TE gap above band 3 of a centred rectangular photonic crystal of round holes, with plane group c2mm

Light in the plane of an infinite crystal obeys −∇·(∇H/ε) = (2πν)² H, for the field perpendicular to the plane, where ν is 1 over the vacuum wavelength. The cell is spanned by perpendicular vectors of lengths 1 and 1.5, with the extra translation (1/2, 1/2). With centres in fractional coordinates, ε = 2 in discs of radius 0.2 centred at (0, 0.3) and (0, 0.7); ε = 2 in a disc of radius 0.14 centred at (0, 0); and ε = 16 elsewhere. Bound max ν₃(k) and min ν₄(k) over the Brillouin zone.

Bounds, including that on |k|, are rounded outwards (lower ones down, upper ones up). So are the percentages that bound gap/midgap, which come from the printed bounds on ν.

Wave vectors are listed in the reciprocal basis, so exp(2πi G·r) is periodic for integers G = (h, j) with h + j even, and |G|² = h² + (4/9)j². The discs fill f = 4×π×0.2²/1.5 ≈ 0.3351 and 2×π×0.14²/1.5 ≈ 0.08210 of the cell. So 1/ε has mean 0.2450 and Fourier coefficients (7/16) × Σ f F S, where F = 2J₁(x)/x at x = 2π|G| × radius, and S is the mean of exp(−2πi G·r) over the centres. These are the first few, with each entry calculated from unrounded values:

G | G² | x | F | S | coefficient
(1, 1) | 13/9 | 1.51, 1.06 | 0.741, 0.867 | −0.309, 1 | −0.0024
(0, 2) | 16/9 | 1.68, 1.17 | 0.688, 0.838 | −0.809, 1 | −0.0515
(2, 0) | 4 | 2.51, 1.76 | 0.393, 0.660 | 1, 1 | 0.0813
(1, 3) | 5 | 2.81, 1.97 | 0.289, 0.588 | 0.809, 1 | 0.0554
(2, 2) | 52/9 | 3.02, 2.11 | 0.219, 0.536 | −0.809, 1 | −0.0068
(0, 4) | 64/9 | 3.35, 2.35 | 0.119, 0.453 | 0.309, 1 | 0.0217
(3, 1) | 85/9 | 3.86, 2.70 | −0.006, 0.326 | −0.309, 1 | 0.0120

Write [g] for a function's matrix in the kept plane waves. Ritz's method, with [1/ε], gives upper bounds. By Cauchy–Schwarz, multiplication by a positive g is at least the operator that is [1/g]⁻¹ on those waves and 0 on the rest. Apply that to g = 1/ε − 1/c, with a constant c > 16. The omitted waves then decouple and see ε = c. So replacing [1/ε] by 1/c + [1/g]⁻¹ gives lower bounds, so long as each omitted wave has |k + G|² ≥ cν².

Symmetry and time reversal leave 1/4 of the zone, a quadrilateral with corners Γ = (0, 0), (0, 1), (13/18, 0) and (5/18, 1). There |k| ≤ 0.723, so c = (least omitted |G| − 0.723)²/0.51², rounded down, serves up to ν = 0.51. The usual inverse rule, [ε]⁻¹, is the limit c → ∞, which has no such guarantee. Where a coarse search puts the edges:

waves | next G² | c | ν₃ at Γ | ν₄ at (0, 1) | ν₄ by the inverse rule | time
19 | 85/9 | 21.2 | [0.329, 0.474] | [0.339, 0.542] | 0.404 | 3 ms
63 | 256/9 | 81.7 | [0.356, 0.395] | [0.406, 0.461] | 0.411 | 7 ms
201 | 85 | 277 | [0.358, 0.374] | [0.413, 0.440] | 0.414 | 42 ms
597 | 256 | 897 | [0.3590, 0.3676] | [0.415, 0.430] | 0.415 | 0.5 s

With 597 waves, the symmetry points and corners have:

k | vacuum ν² | ν₃ | ν₄
Γ | 0, 13/9 (×4) | [0.359, 0.368] | [0.426, 0.442]
(1/2, 1/2) | 13/36 (×2), 5/4 (×2) | [0.336, 0.346] | [0.454, 0.470]
(0, 1) | 4/9 (×2), 1 (×2) | [0.288, 0.296] | [0.415, 0.430]
(13/18, 0) | 0.52 (×3), 1.63 | [0.267, 0.276] | [0.453, 0.468]

The quadratic form is convex in k. So on a triangle, the top Ritz value in the centre's three lowest states is greatest at a corner, and bounds ν₃ from above. Five triangles give ν₃ ≤ 0.444, as the two worst cells each keep the better bound that the same test gave on a larger cell, from which they were cut:

corners | its ν there | bound kept from a larger cell
Γ, (0, 1/2), (5/36, 1/2) | 0.412, 0.352, 0.353 | –
Γ, (1/2, 1/2), (5/18, 1) | 0.453, 0.369, 0.333 | 0.444 on Γ, (13/18, 0), (5/18, 1)
Γ, (13/18, 0), (1/2, 1/2) | 0.451, 0.316, 0.376 | 0.444 on Γ, (13/18, 0), (5/18, 1)
(0, 1/2), (0, 1), (5/36, 1/2) | 0.346, 0.312, 0.350 | –
(5/36, 1/2), (0, 1), (5/18, 1) | 0.359, 0.319, 0.283 | –

For ν₄, take the lower-bound form, replace it by its tangent in k at the centre, and add a large penalty, of rank three, on its own three lowest states there. The least eigenvalue is then at most ν₄², and concave in k, so it's least at a corner. Five triangles give ν₄ ≥ 0.386:

corners | its ν there
Γ, (0, 1), (5/36, 1/2) | 0.416, 0.402, 0.426
Γ, (13/36, 0), (1/2, 1/2) | 0.392, 0.461, 0.435
Γ, (1/2, 1/2), (5/18, 1) | 0.386, 0.437, 0.436
(5/36, 1/2), (0, 1), (5/18, 1) | 0.425, 0.401, 0.445
(13/36, 0), (13/18, 0), (1/2, 1/2) | 0.458, 0.443, 0.428

Now bisect the worst cell repeatedly, each half keeping its parent's bound if that is better.

triangles | max ν₃ ≤ | min ν₄ ≥ | gap/midgap ≥ | time
2 + 2 | 0.476 | 0.379 | not proved | 0.4 s
5 + 5 | 0.444 | 0.386 | not proved | 1.4 s
20 + 20 | 0.377 | 0.414 | 9.3% | 6.0 s
80 + 20 | 0.372 | 0.414 | 10.6% | 10 s

So 0.372 < ν < 0.414 has no TE mode. Conversely ν₃ ≥ 0.362 at (0, 1/8) and ν₄ ≤ 0.430 at (0, 1), which encloses both edges and limits the ratio to 17.2%. Before rounding, the cutoff's uncertainty in those two levels makes up nearly all of the enclosures' combined width. Those two Ritz states hold 91% and 69% of their electric energy where ε = 16.

TM modes fill this gap: band 4 runs from below 0.338 at (0, 1) to above 0.389 at (13/18, 0) and band 5 runs from below 0.37 at Γ to above 0.445 at (0, 1).

With 299 waves and other sizes:

radius | max ν₃ | min ν₄
0.185, 0.125 | [0.347, 0.358] | [0.384, 0.404]
0.195, 0.135 | [0.356, 0.369] | [0.403, 0.425]
0.205, 0.145 | [0.364, 0.383] | [0.424, 0.447]
0.215, 0.155 | [0.379, 0.401] | [0.447, 0.473]

Raising ε anywhere lowers every frequency, so 0.383 < ν < 0.403 stays free of TE modes even if each radius errs independently by up to 0.005.